Josephson array at offset charge 1/5 on the maple-leaf lattice: moment bootstrap

On the infinite maple-leaf lattice (the 3.3.3.3.6 tiling, whose bonds form disjoint hexagons, disjoint triangles and dimers), each site has a phase θ and an integer charge n = −i∂/∂θ. A site has 2 hexagon bonds, 2 triangle bonds and 1 dimer bond. With ν = n − 1/5 and θ_ij = θ_i − θ_j,
H = ½ Σ ν_i² − (1/8) Σ_hexagon cos θ_ij − (3/8) Σ_triangle cos θ_ij − (1/16) Σ_dimer cos θ_ij.
Bound the ground-state energy per site, e.

Bounds and proved ranges are rounded outwards (lower ends down, upper ends up). Gaps come from the rounded bounds.

A first lower bound is an uncertainty relation. Let C + iS = (1/8) Σ_hexagon exp i(θ − θ_j) + (3/8) Σ_triangle exp i(θ − θ_j) + (1/16) exp i(θ − θ_dimer) around a site, so that C² + S² ≤ 289/256. For A = ν − i(0.6)S, A†A ≥ 0 reads ν² ≥ 0.6C − 0.36S². A site's energy is at least ½ν² − ½C ≥ 0.18C² − 0.2C − 2601/12800, so e ≥ −0.259. Using instead ν² ≥ 0.04 and C ≤ 17/16 gives −0.51125.

Trial states give the upper bounds −0.0871 from a mean-field product with ⟨n⟩ = 0.18 and |⟨exp iθ⟩| = 0.70; −0.1060 from a product of clusters of 3 sites.

The bootstrap works with the moments of a large periodic lattice's ground state, which stays a ground state when averaged over the space group, complex conjugation and the global phase. Let 1 be a neighbour of site 0 across a hexagon bond, 2 be a neighbour across a triangle bond and 3 be a neighbour across a dimer bond, with a prime for another such neighbour, and average over the choices. Products are Weyl-ordered. Then
e = ½⟨ν²⟩ − (1/8)⟨cos(θ₀ − θ₁)⟩ − (3/8)⟨cos(θ₀ − θ₂)⟩ − (1/32)⟨cos(θ₀ − θ₃)⟩.
Minimizing this under constraints that the ground state obeys gives a lower bound. For any operators O, the matrix ⟨O†O′⟩ is positive (positivity), and ⟨[H, O]⟩ = 0 (stationarity). As no O can lower the energy, the matrix G(O, O′) = ½⟨O†[H, O′] + O′†[H, O]⟩ is positive too (stability). For example,
⟨[H, ν₀ exp i(θ₀ − θ₁)]⟩ = −1/16 − (1/16)⟨cos(θ₁ − θ₁′)⟩ − (3/8)⟨cos(θ₁ − θ₂)⟩ − (1/32)⟨cos(θ₁ − θ₃)⟩ − ⟨ν₀ν₁ cos(θ₀ − θ₁)⟩ + ⟨ν₀² cos(θ₀ − θ₁)⟩ + (1/16)⟨cos(2θ₀ − 2θ₁)⟩ + (1/16)⟨cos(2θ₀ − θ₁ − θ₁′)⟩ + (3/8)⟨cos(2θ₀ − θ₁ − θ₂)⟩ + (1/32)⟨cos(2θ₀ − θ₁ − θ₃)⟩ = 0
⟨[H, ν₀ exp i(θ₀ − θ₂)]⟩ = −3/16 − (1/8)⟨cos(θ₁ − θ₂)⟩ − (3/16)⟨cos(θ₂ − θ₂′)⟩ − (1/32)⟨cos(θ₂ − θ₃)⟩ − ⟨ν₀ν₂ cos(θ₀ − θ₂)⟩ + ⟨ν₀² cos(θ₀ − θ₂)⟩ + (3/16)⟨cos(2θ₀ − 2θ₂)⟩ + (1/8)⟨cos(2θ₀ − θ₁ − θ₂)⟩ + (3/16)⟨cos(2θ₀ − θ₂ − θ₂′)⟩ + (1/32)⟨cos(2θ₀ − θ₂ − θ₃)⟩ = 0
G(exp(iθ), exp(iθ)) = 1/2 + ⟨ν⟩
G(exp(−iθ), exp(−iθ)) = 1/2 − ⟨ν⟩
G(exp i(θ₀ − θ₁), exp i(θ₀ − θ₁)) = 1

The first rung is positivity for the operators 1, ν₀, and ν_j and exp ±iθ_0j for the 5 neighbours j of site 0. Later rungs add stationarity and stability, which grow with the moments in use, and these groups of operators (not counting any that the first rung has):
phases (30 operators): exp iθ within three steps
far (41 operators): ν and exp iθ_ij on bonds with an end within one step
two-step (38 operators): exp iθ_ik for two-step paths ijk that contain site 0
doubles (10 operators): exp 2iθ_ij on bonds at site 0
kicks (64 operators): exp iθ_i times 1, ν_i, ν_j or exp iθ_ij, and adjoints, on the same bonds
currents (20 operators): ν_i exp ±iθ_ij there
integers: ⟨O†N(N − 1)O′⟩ is positive for phase factors O, as N = n₀ or n₀ + n_j is a whole number
Each dual certificate is checked in interval arithmetic. Its residual is controlled by a priori bounds from ⟨ν²⟩ ≤ 1.2, which holds because e is at most the energy of n = 0.

Each row keeps the earlier constraints. Where there was a choice, the first column shows the gap that each candidate would leave, and the best was taken. Gaps to −0.1060 are relative to the best trial state's gain over the state n = 0, which is 0.02 + 0.1060 = 0.1260.
gap if added | added | moments | largest matrix | e ≥ | gap | seconds (other candidates excluded)
– | first rung | 52 | 17 | −0.1952 | 71% | 0.02
phases 71%, far 64%, two-step 59%, doubles 46%, kicks 36%, currents 37%, integers 71%, stationarity 71%, stability 71% | kicks | 249 | 32 | −0.1513 | 36% | 0.06
phases 36%, far 34%, two-step 34%, doubles 36%, currents 36%, integers 34%, stationarity 35%, stability 36% | far | 472 | 58 | −0.1485 | 34% | 0.2
phases 34%, two-step 33%, doubles 33%, currents 31%, integers 32%, stationarity 32%, stability 34% | currents | 760 | 78 | −0.1449 | 31% | 0.4
phases 31%, two-step 29%, doubles 26%, integers 26%, stationarity 27%, stability 31% | integers | 1197 | 78 | −0.1385 | 26% | 1
phases 26%, two-step 23%, doubles 23%, stationarity 23%, stability 26% | stationarity | 1197 | 78 | −0.1348 | 23% | 1
phases 23%, two-step 21%, doubles 22%, stability 23% | two-step | 2357 | 108 | −0.1328 | 21% | 7
phases 21%, doubles 20%, stability 21% | doubles | 2635 | 118 | −0.1315 | 20% | 8
phases 20%, stability 20% | phases | 2853 | 118 | −0.1315 | 20% | 9
– | stability | 3580 | 118 | −0.1315 | 20% | 22
The last rung has 328 stationarity equations. Its gap is 29% without currents, 23% without integers, 22% without far, 22% without two-step, 21% without stationarity, 21% without doubles and still 20% without any one of kicks, phases or stability.

Some optimal moments of the first and last rungs follow. They are uncertified, and quantities at an optimum use their unrounded values. Extremizing a moment on the last rung, with the energy held below the best trial state's, proves a range for it. A dash marks a first-rung moment that isn't in e, or a range that wasn't calculated.
moment | first rung | last rung | proved range
⟨ν⟩ | – | −0.04 | −0.19 to 0.17
⟨ν²⟩ | 0.22 | 0.31 | 0.21 to 0.43
⟨cos(θ₀ − θ₁)⟩ | 0.55 | 0.48 | 0.20 to 0.58
⟨cos(θ₀ − θ₂)⟩ | 0.582 | 0.562 | –
⟨cos(θ₀ − θ₃)⟩ | 0.535 | 0.474 | –
⟨ν₀ν₁⟩ | – | −0.027 | –
⟨cos(2θ₀ − 2θ₁)⟩ | – | 0.040 | –
The mean charge ⟨n⟩ = ⟨ν⟩ + 1/5 is strictly between 0 and 1, which excludes a Mott insulator of integer filling. In all, −0.1315 ≤ e ≤ −0.1060. Fitted to the last rung's moments, the operator A ≈ ν₀ + 0.045 − 0.18i Σ_hexagon sin θ_0j − 0.35i Σ_triangle sin θ_0j − 0.13i Σ_dimer sin θ_0j + 0.036i Σ_hexagon sin 2θ_0j + 0.052i Σ_triangle sin 2θ_0j + 0.027i Σ_dimer sin 2θ_0j has ⟨A†A⟩ = 0.0066 before rounding, against 0.31 for its first term alone, so its square is a nearly tight constraint.

With kicks, far, currents, integers and stationarity added, at other Josephson couplings:
factor | e ≥ | trial state's e | ⟨ν⟩
1/4 | 0.0137 | 0.0152 | −0.207 to −0.186
1/2 | −0.015 | −0.0005 | −0.25 to 0.04
2 | −0.461 | −0.424 | −0.28 to 0.27
4 | −1.234 | −1.199 | −0.27 to 0.27